A trapped electron with 30 nuclei, in a field

An electron spin 1/2 has H = 400 Sᶻ + Σ A S·I (model values, MHz) with 6 × ¹⁹F (I = 1/2, A = 40), 12 × ³⁹K (I = 3/2, A = 4) and 12 × ¹⁹F (I = 1/2, A = 1). Bound the lowest energy E at M = Sᶻ + Σ Iᶻ = −33/2, 1/2 and 27/2.

Bounds are rounded outwards (lower ones down, upper ones up), and the pieces' minima and the coefficients in Hψ/ψ are rounded down. Gains and percentages come from the printed bounds.

A star of bonds has no sign problem, so by Perron–Frobenius each group's total spin K is maximal in the lowest state, K = (3, 18, 6). Give each a piece A S·K + βSᶻ − μm, with m = Sᶻ + Kᶻ. These sum to H − μM if Σβ = 400 + 2μ, and then E ≥ μM + the sum of their minima. Their lower Breit–Rabi levels are −A/4 − μm − ½√(A²(K+½)² + 2Aβm + β²), or AK/2 ± β/2 − μm in the stretched states m = ±(K+½). With μ = 0, β = (349, 41, 10) gives E ≥ −239.784 − 57.783 − 8.192 = −305.759 at every M.

Barta's bound is E ≥ min Hψ/ψ for any ψ > 0, with the off-diagonal elements made negative. View a group as 2K qubits with n up, and take ψ = Π zⁿ. To the diagonal energy, flip-flops add −Σ|A|z(2K − n)/2 with the electron up, and −Σ|A|n/(2z) with it down.

M = −33/2. The basis state Sᶻ = −1/2, Kᶻ = (3, −13, −6) gives E ≤ −(400 + 40×3 − 4×13 − 1×6)/2 = −231. With μ = −2.5 the minima are:
  A = 40, β = 183, at m = 5/2: −10 + 6.25 − ½√(140² + 36600 + 183²) ≥ −153.491
  A = 4, β = 207, at m = −25/2: −1 − 31.25 − ½√(74² − 20700 + 207²) ≥ −115.354
  A = 1, β = 5, at m = −13/2 (stretched): 3 − 2.5 − 16.25 ≥ −15.750
So E ≥ −153.491 − 115.354 − 15.750 + 41.25 = −243.345. With z = (2.67, 0.994, 0.142), Hψ/ψ is at least:
  electron up, Σn = 10: −291.82 + 73.4n₁ + 3.988n₂ + 0.571n₃, least at (0, 0, 10): −286.11
  electron down, Σn = 11: −101 − 27.491n₁ − 4.013n₂ − 4.022n₃, least at (6, 0, 5): −286.056
So E ≥ −286.11 by Barta. Diagonalizing 119 states certifies [−238.363, −238.362], with ⟨Kᶻ⟩ ≈ (2.94, −12.96, −5.99).

M = 1/2. The basis state Sᶻ = −1/2, Kᶻ = (3, 4, −6) gives E ≤ −(400 + 40×3 + 4×4 − 1×6)/2 = −265. With μ = −1.8 the minima are:
  A = 40, β = 186, at m = 5/2: −10 + 4.5 − ½√(140² + 37200 + 186²) ≥ −156.659
  A = 4, β = 203.4, at m = 5/2: −1 + 4.5 − ½√(74² + 4068 + 203.4²) ≥ −109.323
  A = 1, β = 7, at m = −13/2 (stretched): 3 − 3.5 − 11.7 ≥ −12.200
So E ≥ −156.659 − 109.323 − 12.200 − 0.9 = −279.082. With z = (2.8, 2.9, 1), Hψ/ψ is at least:
  electron up, Σn = 27: −449.8 + 76n₁ + 7.8n₂ + n₃, least at (0, 15, 12): −320.8
  electron down, Σn = 28: −101 − 27.143n₁ − 2.69n₂ − n₃, least at (6, 22, 0): −323.038
So E ≥ −323.038 by Barta. Diagonalizing 182 states certifies [−272.898, −272.897], with ⟨Kᶻ⟩ ≈ (2.93, 4.04, −5.99).

M = 27/2. The basis state Sᶻ = −1/2, Kᶻ = (3, 17, −6) gives E ≤ −(400 + 40×3 + 4×17 − 1×6)/2 = −291. With μ = −1 the minima are:
  A = 40, β = 316, at m = 5/2: −10 + 2.5 − ½√(140² + 63200 + 316²) ≥ −221.192
  A = 4, β = 71, at m = 33/2: −1 + 16.5 − ½√(74² + 9372 + 71²) ≥ −55.015
  A = 1, β = 11, at m = −13/2 (stretched): 3 − 5.5 − 6.5 ≥ −9.000
So E ≥ −221.192 − 55.015 − 9.000 − 13.5 = −298.707. With z = (3.26, 6.83, 1), Hψ/ψ is at least:
  electron up, Σn = 40: −787.96 + 85.2n₁ + 15.66n₂ + n₃, least at (0, 28, 12): −337.48
  electron down, Σn = 41: −101 − 26.135n₁ − 2.293n₂ − n₃, least at (6, 35, 0): −338.065
So E ≥ −338.065 by Barta. Diagonalizing 157 states certifies [−295.7885, −295.7884], with ⟨Kᶻ⟩ ≈ (2.99, 17.00, −6.00).

Each bound's distance from the upper end of E's enclosure, relative to that end's gain below the basis state. The last two bounds optimize a log ψ that is quadratic in the n's:
M | gain | pieces | Barta | quadratic, lower | quadratic, upper
−33/2 | 7.362 | 68% | 649% | −241.40 (41%) | −238.343 (0.26%)
1/2 | 7.897 | 78% | 635% | −276.15 (41%) | −272.879 (0.23%)
27/2 | 4.7884 | 61% | 883% | −297.03 (26%) | −295.7876 (0.017%)